Cluster expansion of a lattice gas on the rectangular lattice: how to share the energy among clusters

The infinite rectangular lattice consists of the integer points (x, y), with metric R² = x² + 2y². Each site has an occupation n = 0 or 1, and H = Σ V nᵢnⱼ + Σ W nᵢnⱼnₖ + Σ Y nᵢnⱼnₖnₗ − Σ μ nᵢ, counting each pair once, with couplings labelled by symmetry class. W₁ acts on every image of the right triangle (0,0), (1,0), (0,1) (4 per site). W₂ acts on every image of the straight row (0,0), (1,0), (2,0) (1 per site). W₃ acts on every image of the straight row (0,0), (0,1), (0,2) (1 per site). Y acts on every image of the rectangle (0,0), (1,0), (0,1), (1,1) (1 per site).

class | R² | example | pairs per site
1 | 1 | (0,0) to (1,0) | 1
2 | 2 | (0,0) to (0,1) | 1
4 | 4 | (0,0) to (2,0) | 1

Bound the ground-state energy per site, E₀, for (V₁, V₂, V₄, W₁, W₂, W₃, Y, μ) = (4, −1, −1, 1, −2, −2, 2, 7), (3, 1, −2, 1, −1, 1, 1, 3) and (5, 3, −1, 1, 1, 1, 1, 26).

With spatial averages θ = ⟨n⟩, P = ⟨nᵢnⱼ⟩, T = ⟨nᵢnⱼnₖ⟩ and U = ⟨nᵢnⱼnₖnₗ⟩, the energy per site is E = V₁P₁ + V₂P₂ + V₄P₄ + 4W₁T₁ + W₂T₂ + W₃T₃ + YU − μθ. If a cluster's energy ε averages to E over its symmetry images, then E₀ ≥ min ε. Equal shares divide each coefficient by the number of such terms in the cluster. Optimized shares, from a linear program, move weight between terms that are congruent under the lattice's symmetries. Consistent marginals also allow differences of congruent products that are not in H, which average to zero too. Every bound is checked exactly on all states. The clusters need not be nested, and a site's letter also stands for its value.

sites | cluster | terms in θ, P₁, P₂, P₄, T₁, T₂, T₃, U | states up to symmetry
8 | a (0,−1), b (1,−1), c (−1,0), d (0,0), e (1,0), f (2,0), g (0,1), k (1,1) | 8, 5, 4, 2, 12, 2, 2, 2 | 88
9 | a (0,0), b (1,0), c (2,0), d (0,1), e (1,1), f (2,1), g (0,2), k (1,2), l (2,2) | 9, 6, 6, 3, 16, 3, 3, 4 | 168
12 | a (0,−1), b (1,−1), c (2,−1), d (0,0), e (1,0), f (2,0), g (0,1), k (1,1), l (2,1), m (0,2), o (1,2), p (2,2) | 12, 8, 9, 4, 24, 4, 6, 6 | 1120

For (4, −1, −1, 1, −2, −2, 2, 7), take particles only where x ≡ 0 mod 2 (2-site cell). Its moments (θ, P₁, P₂, P₄, T₁, T₂, T₃, U) are (1/2, 0, 1/2, 1/2, 0, 0, 1/2, 0), so E₀ ≤ −11/2. The table gives a lowest state of each cluster under equal shares, and its lower bounds. Gaps, in brackets, are relative to the ordering energy (a uniformly random configuration’s energy minus this one’s), −23/8 + 11/2 = 21/8. Consistent marginals gain nothing over optimized shares on these clusters.

sites | lowest state | equal | optimized
8 | 01111101 | −361/60 (20%) | −11/2
9 | 101101101 | −23/3 (83%) | −11/2
12 | 101101101101 | −23/3 (83%) | −11/2

So E₀ = −11/2. On 8 sites equal shares pick 01111101, which, averaged over the cluster's symmetries, gives ⟨cd⟩ = 1 but ⟨ab⟩ = 0, although these are congruent.

For (3, 1, −2, 1, −1, 1, 1, 3), take particles only where x + y ≡ 0 mod 2 (2-site cell). Its moments are (1/2, 0, 0, 1/2, 0, 0, 0, 0), so E₀ ≤ −5/2. Gaps, in brackets, are relative to the ordering energy, −7/16 + 5/2 = 33/16. Consistent marginals gain nothing over optimized shares on these clusters.

sites | lowest state | equal | optimized
8 | 00111100 | −27/10 (9.7%) | −5/2
9 | 101010101 | −3 (24%) | −5/2
12 | 101010101101 | −109/36 (26%) | −5/2

So E₀ = −5/2.

For (5, 3, −1, 1, 1, 1, 1, 26), take vacancies only where 2x + y ≡ 0 mod 4 (4-site cell). Its moments are (3/4, 1/2, 1/2, 3/4, 1/4, 1/2, 1/4, 0), so E₀ ≤ −29/2. Gaps, in brackets, are relative to the ordering energy, −167/16 + 29/2 = 65/16. Consistent marginals gain nothing over optimized shares on these clusters.

sites | lowest state | equal | optimized
8 | 11100111 | −35/2 (74%) | −29/2
9 | 111101111 | −148/9 (48%) | −29/2
12 | 111101101111 | −49/3 (45%) | −29/2

So E₀ = −29/2. On 8 sites equal shares pick 11100111, which gives ⟨de⟩ = 0 but ⟨ab⟩ = 1.

The linear programs for the two largest clusters took 0.08 s on 9 sites and 0.7 s on 12 sites.